Traces of powers of H for a compass model in a field on a square

Each site has a spin ½ with Pauli matrices X, Y, Z, and a string is a product of these. From symmetries and four moments of the spectrum, bound the lowest eigenvalue E₀ of
  (a) H = X₁X₂ + Z₁Z₄ + Z₂Z₃ + X₃X₄ − Y₁ − Y₂ − Y₃ − Y₄
  (b) H = −X₁X₂ − Z₁Z₄ − Z₂Z₃ − X₃X₄ − 2Y₁ − 2Y₂ − 2Y₃ − 2Y₄

Bounds are rounded outwards (lower ones down, upper ones up). Percentages come from the rounded numbers as printed.

(a) Let τ be the trace divided by 16, which picks out the constant term. Then τ(H) = 0 and τ(H²) = 1 + 1 + 1 + 1 + 1 + 1 + 1 + 1 = 8. The commuting pairs give
  2(X₁X₂)(X₃X₄) = 2X₁X₂X₃X₄
  2(X₁X₂)(−Y₃) = −2X₁X₂Y₃
  2(X₁X₂)(−Y₄) = −2X₁X₂Y₄
  2(Z₁Z₄)(Z₂Z₃) = 2Z₁Z₂Z₃Z₄
  2(Z₁Z₄)(−Y₂) = −2Z₁Y₂Z₄
  2(Z₁Z₄)(−Y₃) = −2Z₁Y₃Z₄
  2(Z₂Z₃)(−Y₁) = −2Y₁Z₂Z₃
  2(Z₂Z₃)(−Y₄) = −2Z₂Z₃Y₄
  2(X₃X₄)(−Y₁) = −2Y₁X₃X₄
  2(X₃X₄)(−Y₂) = −2Y₂X₃X₄
  2(−Y₁)(−Y₂) = 2Y₁Y₂
  2(−Y₁)(−Y₃) = 2Y₁Y₃
  2(−Y₁)(−Y₄) = 2Y₁Y₄
  2(−Y₂)(−Y₃) = 2Y₂Y₃
  2(−Y₂)(−Y₄) = 2Y₂Y₄
  2(−Y₃)(−Y₄) = 2Y₃Y₄
so H² = 8 + 2X₁X₂X₃X₄ − 2X₁X₂Y₃ − 2X₁X₂Y₄ + 2Z₁Z₂Z₃Z₄ − 2Z₁Y₂Z₄ − 2Z₁Y₃Z₄ − 2Y₁Z₂Z₃ − 2Z₂Z₃Y₄ − 2Y₁X₃X₄ − 2Y₂X₃X₄ + 2Y₁Y₂ + 2Y₁Y₃ + 2Y₁Y₄ + 2Y₂Y₃ + 2Y₂Y₄ + 2Y₃Y₄. Pairing equal strings, τ(H³) = 0 and τ(H⁴) = 8² + 2² + 2² + 2² + 2² + 2² + 2² + 2² + 2² + 2² + 2² + 2² + 2² + 2² + 2² + 2² + 2² = 128.

By Samuelson's inequality, a value taken by a fraction w of a list is within √(variance·(1/w − 1)) of its mean. With w = 1/16, E₀ ≥ −√(8·15) = −2√30 ≥ −10.9545.

The string Z₁X₂Z₃X₄ anticommutes with every term, so −E₀ is a level of equal multiplicity, and E₀² fills at least 1/8 of the spectrum of H². For H², the variance is τ(H⁴) − τ(H²)². Here the mean is 8 and the variance is 128 − 64 = 64. So E₀² ≤ 8 + √(64·7) = 8 + 8√7, and E₀ ≥ −5.4006.

The best mixed state proportional to (H − b)² has as its energy the lower root of τ(H²)x² − τ(H³)x − τ(H²)². From 8x² − 64 = 0, E₀ ≤ −2√2 ≤ −2.8284. To do better, start from the state with Y₁ = Y₂ = Y₃ = Y₄ = 1. With c = cos θ and s = sin θ, U = exp(iθG/2) has U†PU = cP + i·sPG if P anticommutes with G. Apply U in turn for
  G = Z₂X₃, c₁ = 15/17, s₁ = 8/17
  G = X₁Z₄, c₂ = 15/17, s₂ = 8/17
  G = Z₃X₄, c₃ = 12/13, s₃ = −5/13
  G = X₁Z₂, c₄ = 12/13, s₄ = −5/13
Only products of the fixed strings have nonzero means in the starting state, so ⟨X₁X₂⟩ = c₁s₄ = −75/221, ⟨Z₁Z₄⟩ = −s₂c₃c₄ − s₁s₃s₄ = −8/17, ⟨Z₂Z₃⟩ = −s₁ = −8/17, ⟨X₃X₄⟩ = c₁s₃ = −75/221, ⟨Y₁⟩ = c₂c₄ = 180/221, ⟨Y₂⟩ = c₁c₄ = 180/221, ⟨Y₃⟩ = c₁c₃ = 180/221, ⟨Y₄⟩ = c₂c₃ = 180/221. This gives ⟨H⟩ = −75/221 − 8/17 − 8/17 − 75/221 − 180/221 − 180/221 − 180/221 − 180/221 = −1078/221 ≤ −4.8778.

Hence −5.4006 ≤ E₀ ≤ −4.8778, a gap of 11% of the trial energy's depth below the spectrum's mean (at 0). Numerically (uncertified) E₀ ≈ −4.8990, so the lower bound has 96% of the slack.

(b) Here τ(H²) = 1 + 1 + 1 + 1 + 4 + 4 + 4 + 4 = 20. The commuting pairs give
  2(−X₁X₂)(−X₃X₄) = 2X₁X₂X₃X₄
  2(−X₁X₂)(−2Y₃) = 4X₁X₂Y₃
  2(−X₁X₂)(−2Y₄) = 4X₁X₂Y₄
  2(−Z₁Z₄)(−Z₂Z₃) = 2Z₁Z₂Z₃Z₄
  2(−Z₁Z₄)(−2Y₂) = 4Z₁Y₂Z₄
  2(−Z₁Z₄)(−2Y₃) = 4Z₁Y₃Z₄
  2(−Z₂Z₃)(−2Y₁) = 4Y₁Z₂Z₃
  2(−Z₂Z₃)(−2Y₄) = 4Z₂Z₃Y₄
  2(−X₃X₄)(−2Y₁) = 4Y₁X₃X₄
  2(−X₃X₄)(−2Y₂) = 4Y₂X₃X₄
  2(−2Y₁)(−2Y₂) = 8Y₁Y₂
  2(−2Y₁)(−2Y₃) = 8Y₁Y₃
  2(−2Y₁)(−2Y₄) = 8Y₁Y₄
  2(−2Y₂)(−2Y₃) = 8Y₂Y₃
  2(−2Y₂)(−2Y₄) = 8Y₂Y₄
  2(−2Y₃)(−2Y₄) = 8Y₃Y₄
so H² = 20 + 2X₁X₂X₃X₄ + 4X₁X₂Y₃ + 4X₁X₂Y₄ + 2Z₁Z₂Z₃Z₄ + 4Z₁Y₂Z₄ + 4Z₁Y₃Z₄ + 4Y₁Z₂Z₃ + 4Z₂Z₃Y₄ + 4Y₁X₃X₄ + 4Y₂X₃X₄ + 8Y₁Y₂ + 8Y₁Y₃ + 8Y₁Y₄ + 8Y₂Y₃ + 8Y₂Y₄ + 8Y₃Y₄. Pairing equal strings, τ(H³) = 0 and τ(H⁴) = 20² + 2² + 4² + 4² + 2² + 4² + 4² + 4² + 4² + 4² + 4² + 8² + 8² + 8² + 8² + 8² + 8² = 920.

With w = 1/16, E₀ ≥ −√(20·15) = −10√3 ≥ −17.3206.

The string Z₁X₂Z₃X₄ anticommutes with every term, so E₀² fills at least 1/8 of the spectrum of H². Here the mean is 20 and the variance is 920 − 400 = 520. So E₀² ≤ 20 + √(520·7) = 20 + 2√910, and E₀ ≥ −8.9629.

From 20x² − 400 = 0, E₀ ≤ −2√5 ≤ −4.4721. To do better, start from the state with Y₁ = Y₂ = Y₃ = Y₄ = 1. Apply U in turn for
  G = X₂Z₃, c₁ = 24/25, s₁ = −7/25
  G = Z₁X₄, c₂ = 24/25, s₂ = −7/25
  G = X₁Z₂, c₃ = 40/41, s₃ = 9/41
  G = Z₃X₄, c₄ = 40/41, s₄ = 9/41
Then ⟨X₁X₂⟩ = c₁s₃ = 216/1025, ⟨Z₁Z₄⟩ = −s₂c₃c₄ − s₁s₃s₄ = 7/25, ⟨Z₂Z₃⟩ = −s₁ = 7/25, ⟨X₃X₄⟩ = c₁s₄ = 216/1025, ⟨Y₁⟩ = c₂c₃ = 192/205, ⟨Y₂⟩ = c₁c₃ = 192/205, ⟨Y₃⟩ = c₁c₄ = 192/205, ⟨Y₄⟩ = c₂c₄ = 192/205. This gives ⟨H⟩ = −216/1025 − 7/25 − 7/25 − 216/1025 − 2·(192/205) − 2·(192/205) − 2·(192/205) − 2·(192/205) = −8686/1025 ≤ −8.4741.

Hence −8.9629 ≤ E₀ ≤ −8.4741, a gap of 5.8% of the trial energy's depth below the spectrum's mean (at 0). Numerically E₀ ≈ −8.4853, so the lower bound has 98% of the slack.